Certifying the spin gap of an open chain of 8 sites in the Hubbard model

The eight sites have one orbital each, and the seven bonds are 1–2–…–8. The Hamiltonian is H = −t Σ hᵢⱼ + U Σ nᵢ↑nᵢ↓, where hᵢⱼ = Σσ (c†ᵢσ cⱼσ + h.c.) hops along a bond. Here t = 1 and U = 4, so energies are in units of t.

For four electrons in this finite lattice model, E(S) is the lowest energy with total spin S. Which spin lies lowest, and by how much?

Bounds are rounded outwards (lower ones down, upper ones up). Gaps and percentages come from the rounded numbers.

The one-electron levels are ±1.879, ±1.532, ±1 and ±0.347, so four free electrons close a shell below a gap of 0.532. Site by site, the frontier orbitals are (0.30, 0.46, 0.41, 0.16, −0.16, −0.41, −0.46, −0.30) at −1.532 and (0.41, 0.41, 0, −0.41, −0.41, 0, 0.41, 0.41) at −1.

S | multiplets | free electrons | E(S) ≤ (numerical eigenvector)
0 | 336 | −6.82 | −5.634
1 | 378 | −6.29 | −5.410
2 | 70 | −4.76 | −4.758

The trial states suggest Δ = E(1) − E(0) ≈ 0.224, but a positive lower bound on Δ needs a lower bound on E(1) above −5.634. We minimize ⟨H⟩ over moments for which ⟨A†B⟩ is a positive semidefinite matrix, and verify the dual solution in interval arithmetic. The sector enters as ⟨A†Z⟩ = 0 for Z = Σnᵢ − 4 and the total Sᶻ − S and S⁺, which annihilate a multiplet's top state. Operators that lead to an impossible sector are set to annihilate the state. Moments are averaged over the symmetry (1↔8, 2↔7, 3↔6, 4↔5). Rung 0 draws A and B from 1, cᵢσ, nᵢ, nᵢ↑nᵢ↓, cᵢ↑cᵢ↓ and the spins Sᵢ, and each later rung adds a family, all together with adjoints, spin-rotated images and i ↔ j.

rung | added | moments | seconds | E(0) ≥ | E(1) ≥ | Δ ≥ | Δ ≤
0 | – | 116 and 208 | 0.06 | −6.823 | −6.291 | −0.657 | 1.413
1 | nᵢ↓cᵢ↑ on the 8 sites | 160 and 296 | 0.09 | −6.224 | −5.853 | −0.219 | 0.814
2 | Sᶻᵢcⱼ↑ + S⁻ᵢcⱼ↓ on the 7 bonds | 286 and 557 | 0.2 | −5.806 | −5.578 | 0.056 | 0.396
3 | Sᶻᵢcₖ↑ + S⁻ᵢcₖ↓ on the 6 pairs i, k two bonds apart | 444 and 912 | 0.6 | −5.760 | −5.536 | 0.098 | 0.350
4 | c†c and cc on all 28 pairs (the D, Q and G conditions) | 930 and 2226 | 9.7 | −5.675 | −5.411 | 0.223 | 0.265
5 | c†ⱼ↓cᵢ↑cᵢ↓ on the 7 bonds | 1119 and 2620 | 13 | −5.670 | −5.411 | 0.223 | 0.260
6 | nᵢcⱼ↑ on the 7 bonds | 1379 and 3140 | 20 | −5.665 | −5.411 | 0.223 | 0.255

Rung 2 is the first to prove Δ > 0, and the last bracket is 14% as wide as the expected gap. For the other spins, a certified diagonalization gives E(2) ≥ −4.759. So the ground state is a singlet, and these bounds put every other spin at least 0.223 higher. Here the sectors are small enough for verified Cholesky factorizations of H − E. With the numerical eigenvectors they give −5.6345 ≤ E(0) ≤ −5.6344 and −5.4110 ≤ E(1) ≤ −5.4109, so 0.2234 ≤ Δ ≤ 0.2236. The differences of each rung's two lower bounds, 0.371, 0.228, 0.224, 0.264, 0.259 and 0.254 from rung 1 on, are only estimates. At rung 3, a rotation-invariant mixture with only ⟨S²⟩ ≥ 2 has 444 moments and gives E(1) ≥ −5.759, a loss of 0.223. Keeping Sᶻ = 1 but dropping the condition on S⁺ gives −5.536, with no loss at these digits.

Some uncertified moments at rung 6, beside the symmetry-averaged trial states', are:

moment | S = 0, optimum | S = 0, trial | S = 1, optimum | S = 1, trial
⟨Sᶻ₁⟩ | 0.000 | 0.000 | 0.172 | 0.172
⟨Sᶻ₂⟩ | 0.000 | 0.000 | 0.195 | 0.195
⟨Sᶻ₃⟩ | 0.000 | 0.000 | 0.061 | 0.061
⟨Sᶻ₄⟩ | 0.000 | 0.000 | 0.072 | 0.072
⟨h₁₂⟩ | 0.873 | 0.882 | 0.874 | 0.874
⟨h₂₃⟩ | 0.943 | 0.957 | 0.726 | 0.726
⟨h₃₄⟩ | 0.896 | 0.896 | 0.854 | 0.854
⟨h₄₅⟩ | 0.768 | 0.738 | 0.941 | 0.941
electrons per orbital at −1.879 | 1.826 | 1.830 | 1.828 | 1.828
electrons per orbital at −1.532 | 1.721 | 1.750 | 0.994 | 0.994
electrons per orbital at −1.000 | 0.215 | 0.183 | 0.957 | 0.957
electrons per orbital at −0.347 | 0.112 | 0.104 | 0.105 | 0.105

For other values of U the first rungs give these lower bounds on Δ.

U | E(0) ≤ | E(1) ≤ | difference | rung 1 | rung 2 | rung 3 | rung 4
−8 | −17.693 | −12.172 | 5.521 | 4.501 | 4.848 | 5.018 | 5.520
−2 | −8.407 | −7.301 | 1.106 | 0.798 | 0.918 | 0.969 | 1.105
1 | −6.357 | −5.955 | 0.402 | 0.319 | 0.371 | 0.382 | 0.401
2 | −6.032 | −5.712 | 0.320 | 0.092 | 0.238 | 0.263 | 0.319
8 | −5.277 | −5.141 | 0.136 | −0.517 | −0.118 | −0.066 | 0.135
16 | −5.038 | −4.962 | 0.076 | −0.719 | −0.239 | −0.186 | 0.073